Weighted cluster bounds for the mass-imbalanced Hubbard model on a chain with triangles, four-rings and four sites per cell at n = 3/2

Spin-½ electrons move on an infinite one-dimensional lattice with sites A, B, C and D in each cell. Each cell's bonds, with the far end's cell offset in brackets, are of four types:
  α: A–B, A–D, B–C, C–D
  β: A–C
  γ: B–D(1), D–B(1)
  δ: C–A(1)
Each site has four bonds.

  H = Σ_bonds [−t↑ T↑_ij − t↓ T↓_ij] + Σ_sites U d_i,

with T↑_ij = c†_i↑ c_j↑ + h.c., T↓_ij = c†_i↓ c_j↓ + h.c., n_i = n_i↑ + n_i↓ and d_i = n_i↑ n_i↓. Here t↑ = 1, t↓ = 0.5 and U = 6. There are n = 3/2 electrons per site, or 6 per cell, with any magnetization, and e is the ground-state energy per site. How well do clusters of 2 to 8 sites bound e from below?

Bounds are rounded outwards (lower ones down, upper ones up), and levels are rounded down unless marked “about”. Unless stated otherwise, gaps and percentages come from the printed numbers.

Single bonds. Sharing each site's terms equally among its bonds writes H − μ Σ n_i, with μ = 6, as a sum of two-site operators h.
  α, 4 per cell (1 = A, 2 = B): h = −T↑_12 − 0.5 T↓_12 + 1.5(d_1 + d_2) − 1.5(n_1 + n_2). With N = 0 to 4 electrons the lowest levels are 0, −2.5, −2.25 − 0.75√5 ≥ −3.9271, −4 and −3.
  β, 1 per cell (1 = A, 2 = C): the same h as α.
  γ, 2 per cell (1 = B, 2 = D): the same h as α.
  δ, 1 per cell (1 = C, 2 = A): the same h as α.
A cell has ⟨Σ n_i⟩ = 6, so e ≥ [4 × (−4) − 4 + 2 × (−4) − 4 + 6 × 6]/4 = 1.0000.

Upper bounds come from trial states. Uncorrelated sites, filled at random so as to minimize just the on-site terms, have energy 3. A Hartree–Fock state (local spins up to 0.26, a net spin of 0.25 per site) gives e ≤ 2.1824. Matrix-product states of bond dimension 16, 40 and 100 give e ≤ 2.3080, 2.2930 and 2.2872. A gap is the distance from a lower bound to 2.1824, relative to the energy 3 − 2.1824 = 0.8176 gained over the uncorrelated sites.

Anderson's clusters. Averaging a ground state over the lattice's symmetries keeps its energy and gives equivalent terms equal means. The equivalent sites are A ~ C and B ~ D. So if a cluster operator h has the same total coefficient, for each type of term, as one cell of H − μ Σ n_i, then 4e − 6μ = ⟨h⟩, which is at least the lowest level λ of h over all sectors of particle number and Sᶻ. Each bound has its own best μ, and a cluster's means refer to a mixture of the lowest states of h with the right density. Several clusters (I, II, …) may share h, and then their λ add. In equal sharing, each of them counts once for every symmetric copy that it has per cell. The table gives the lower bound on e when each total is shared equally, and when the shares are optimized. Sites are named by position, so B1 is site B of cell 1.
row | sites | shape | bonds | largest sector | equal weights | optimized | gap | seconds
(a) | A0 B0 C0; B0 C0 A1; B0 C0 D1 | triangle; path; path | 2α 1β; 1α 1δ; 1α 1γ | 9 | 1.5293 | 1.7226 | 56% | 0.2
(b) | A0 B0 C0 A1; B0 C0 A1 D1 | triangle, one dangling site; 4-ring | 2α 1β 1δ; 2α 1γ 1δ | 36 | 1.6925 | 1.9259 | 31% | 0.3
(c) | A0 B0 C0 A1; A0 B0 C0 D1 | triangle, one dangling site; triangle, one dangling site | 2α 1β 1δ; 2α 1β 1γ | 36 | 1.7046 | 1.8526 | 40% | 0.2
(d) | A0 B0 C0 A1 D1 | triangle, 4-ring | 3α 1β 1γ 1δ | 100 | 1.8822 | 1.9664 | 26% | 0.2
(e) | A0 B0 C0 D0 A1 B1 | two triangles, 4-ring | 5α 1β 1γ 1δ | 400 | 1.8811 | 1.9988 | 22% | 0.8
(f) | A0 B0 C0 D0 A1 B1 D1 | two triangles, two 4-rings | 6α 1β 2γ 1δ | 1225 | 1.9472 | 2.0071 | 21% | 3
(g) | B0 C0 A1 B1 C1 D1 A2 | two triangles, 4-ring, one dangling site | 5α 1β 1γ 2δ | 1225 | 1.9000 | 2.0074 | 21% | 5
(h) | A0 B0 C0 D0 A1 B1 C1 D1 | four triangles, two 4-rings | 8α 2β 2γ 1δ | 4900 | 1.9736 | 2.0443 | 17% | 12
(i) | B0 C0 A1 B1 C1 D1 A2 B2 | two triangles, two 4-rings | 6α 1β 2γ 2δ | 4900 | 1.9819 | 2.0952 | 11% | 21
With equal weights (e) loses to some smaller cluster. Optimized, (e) with 6 sites beats every equal-weight row. At equal size, optimized (g) beats (f) and (i) beats (h) despite having fewer bonds.

Number the sites as listed, from 1. Row (b) has bonds α 12 23, β 13, δ 34 in I and α 12 34, γ 14, δ 23 in II. Its optimized weights, at μ = 6.74, round to
  h on I = −0.74 T↓_12 − 0.72 T↓_23 − 0.5 T↓_13 − 0.58 T↓_34 − 0.82 T↑_12 − 0.94 T↑_23 − T↑_13 − 0.35 T↑_34 − 0.03 d_1 + 4.24 d_3 + 1.99 d_4 + 0.17 d_2 − 0.83 n_1 − 5.08 n_3 − 2.02 n_4 − 0.9 n_2.
  h on II = −0.54(T↓_12 + T↓_34)/2 − T↓_14 + 0.08 T↓_23 − 2.24(T↑_12 + T↑_34)/2 − 2 T↑_14 − 0.65 T↑_23 + 5.8(d_2 + d_3)/2 + 11.83(d_1 + d_4)/2 − 5.55(n_2 + n_3)/2 − 12.58(n_1 + n_4)/2.
With 0, 1, 2, … electrons the lowest levels are about 0.00, −5.60, −8.56, −10.44, −11.58, −11.704, −11.710, −11.691, −11.29 on I; 0.00, −8.54, −14.20, −17.35, −19.88, −21.033, −21.032, −21.028, −18.63 on II. The proved minima give e ≥ [−11.7098 − 21.0326 + 6.74 × 6]/4 = 1.9244. A separate certificate, not shown, has less rounded coefficients, and its own minima over all particle numbers give 1.9259.

Row (d) has bonds α 12 23 45, β 13, γ 25, δ 34. Its optimized weights, at μ = 6.39, round to
  h = −1.22 T↓_12 − 0.95 T↓_23 + 0.17 T↓_45 − 0.5 T↓_13 − T↓_25 − 0.5 T↓_34 − 0.91 T↑_12 − 1.98 T↑_23 − 1.11 T↑_45 − T↑_13 − 2 T↑_25 − T↑_34 + 2.16 d_1 + 5.01 d_3 + 4.83 d_4 + 8.06 d_2 + 3.94 d_5 − 2.73 n_1 − 5.49 n_3 − 4.56 n_4 − 8.8 n_2 − 3.98 n_5.
The levels are about 0.00, −10.52, −17.17, −21.96, −26.00, −28.74, −30.28, −30.477, −30.474, −29.96, −27.12. The proved minimum gives e ≥ [−30.4766 + 6.39 × 6]/4 ≥ 1.9658. A separate certificate with less rounded coefficients gives 1.9664.

Row (g) has bonds α 12 34 36 45 56, β 35, γ 16, δ 23 57. In its certificate, at μ = 6.42, h is the sum over rows of the coefficient times the average of the operators.
operators | equal share | mean at equal shares (uncertified) | optimized coefficient, rounded
T↑_ij on α bonds, total −4:
  T↑_12 | 1/5 | 0.33 | −0.89
  T↑_34 | 1/5 | 0.69 | −0.38
  T↑_36 | 1/5 | 0.15 | −1.52
  T↑_45 | 1/5 | 0.50 | −0.45
  T↑_56 | 1/5 | 0.29 | −0.76
T↓_ij on α bonds, total −2:
  T↓_12 | 1/5 | 0.27 | 0.14
  T↓_34 | 1/5 | 0.01 | −0.11
  T↓_36 | 1/5 | 0.08 | −0.75
  T↓_45 | 1/5 | 0.003 | −0.22
  T↓_56 | 1/5 | 0.02 | −1.06
T↑_ij on δ bonds, total −1:
  T↑_23 | 1/2 | 0.33 | −0.76
  T↑_57 | 1/2 | 0.53 | −0.24
T↓_ij on δ bonds, total −0.5:
  T↓_23 | 1/2 | 0.14 | −0.38
  T↓_57 | 1/2 | 0.002 | −0.12
d_i on A and C, total 12:
  d_2 | 1/4 | 0.66 | 3.37
  d_3 | 1/4 | 0.38 | 3.98
  d_5 | 1/4 | 0.40 | 4.11
  d_7 | 1/4 | 0.88 | 0.54
d_i on B and D, total 12:
  d_1 | 1/3 | 0.46 | 3.81
  d_4 | 1/3 | 0.35 | −0.08
  d_6 | 1/3 | 0.49 | 8.27
n_i on A and C, total −12.84:
  n_2 | 1/4 | 1.66 | −3.22
  n_3 | 1/4 | 1.37 | −4.47
  n_5 | 1/4 | 1.40 | −4.59
  n_7 | 1/4 | 1.88 | −0.56
n_i on B and D, total −12.84:
  n_1 | 1/3 | 1.44 | −3.95
  n_4 | 1/3 | 1.35 | −0.13
  n_6 | 1/3 | 1.48 | −8.76
The terms that leave no choice add −T↑_35 − 0.5 T↓_35 − 2 T↑_16 − T↓_16.
The levels are about 0.00, −10.07, −16.28, −20.89, −24.58, −27.64, −29.28, −29.87, −30.33, −30.44, −30.488, −30.494, −30.474, −29.84, −27.36. The proved minimum gives e ≥ [−30.4936 + 6.42 × 6]/4 = 2.0066. A separate certificate with less rounded coefficients gives 2.0074. Equal weights let ⟨T↑_34⟩ exceed ⟨T↑_36⟩ by 0.54, and the optimum brings both to about 0.30.

Reweighting (g) gains 0.1074, or 38% of its gap at equal weights. By the unrounded bounds of separate runs, reweighting only d_i gives 48% of that gain, only n_i gives 48%, only T↑_ij gives 45% and only T↓_ij gives 18%. Reweighting all but d_i gives 91%, all but n_i gives 90%, all but T↑_ij gives 51% and all but T↓_ij gives 88%.

The gap 0.1750 of (g) splits among the terms of H by the difference of their uncertified means:
term | coefficient per site | mean in the bound | in the best trial state | part of the gap
T↑_ij on α bonds | −1 | 0.302 | 0.340 | −0.038
T↓_ij on α bonds | −0.5 | 0.066 | 0.000 | 0.033
T↑_ij on β bonds | −0.25 | 0.581 | 0.496 | 0.021
T↓_ij on β bonds | −0.125 | −0.039 | 0.000 | −0.005
T↑_ij on γ bonds | −0.5 | 0.785 | 0.488 | 0.149
T↓_ij on γ bonds | −0.25 | 0.065 | 0.000 | 0.016
T↑_ij on δ bonds | −0.25 | 0.460 | 0.438 | 0.006
T↓_ij on δ bonds | −0.125 | 0.089 | 0.000 | 0.011
d_i on A and C | 3 | 0.492 | 0.479 | −0.039
d_i on B and D | 3 | 0.514 | 0.521 | 0.021

Result: 2.0952 ≤ e ≤ 2.1824, a gap of 11%. The lower bound comes from row (i), by a separate certificate that is not shown.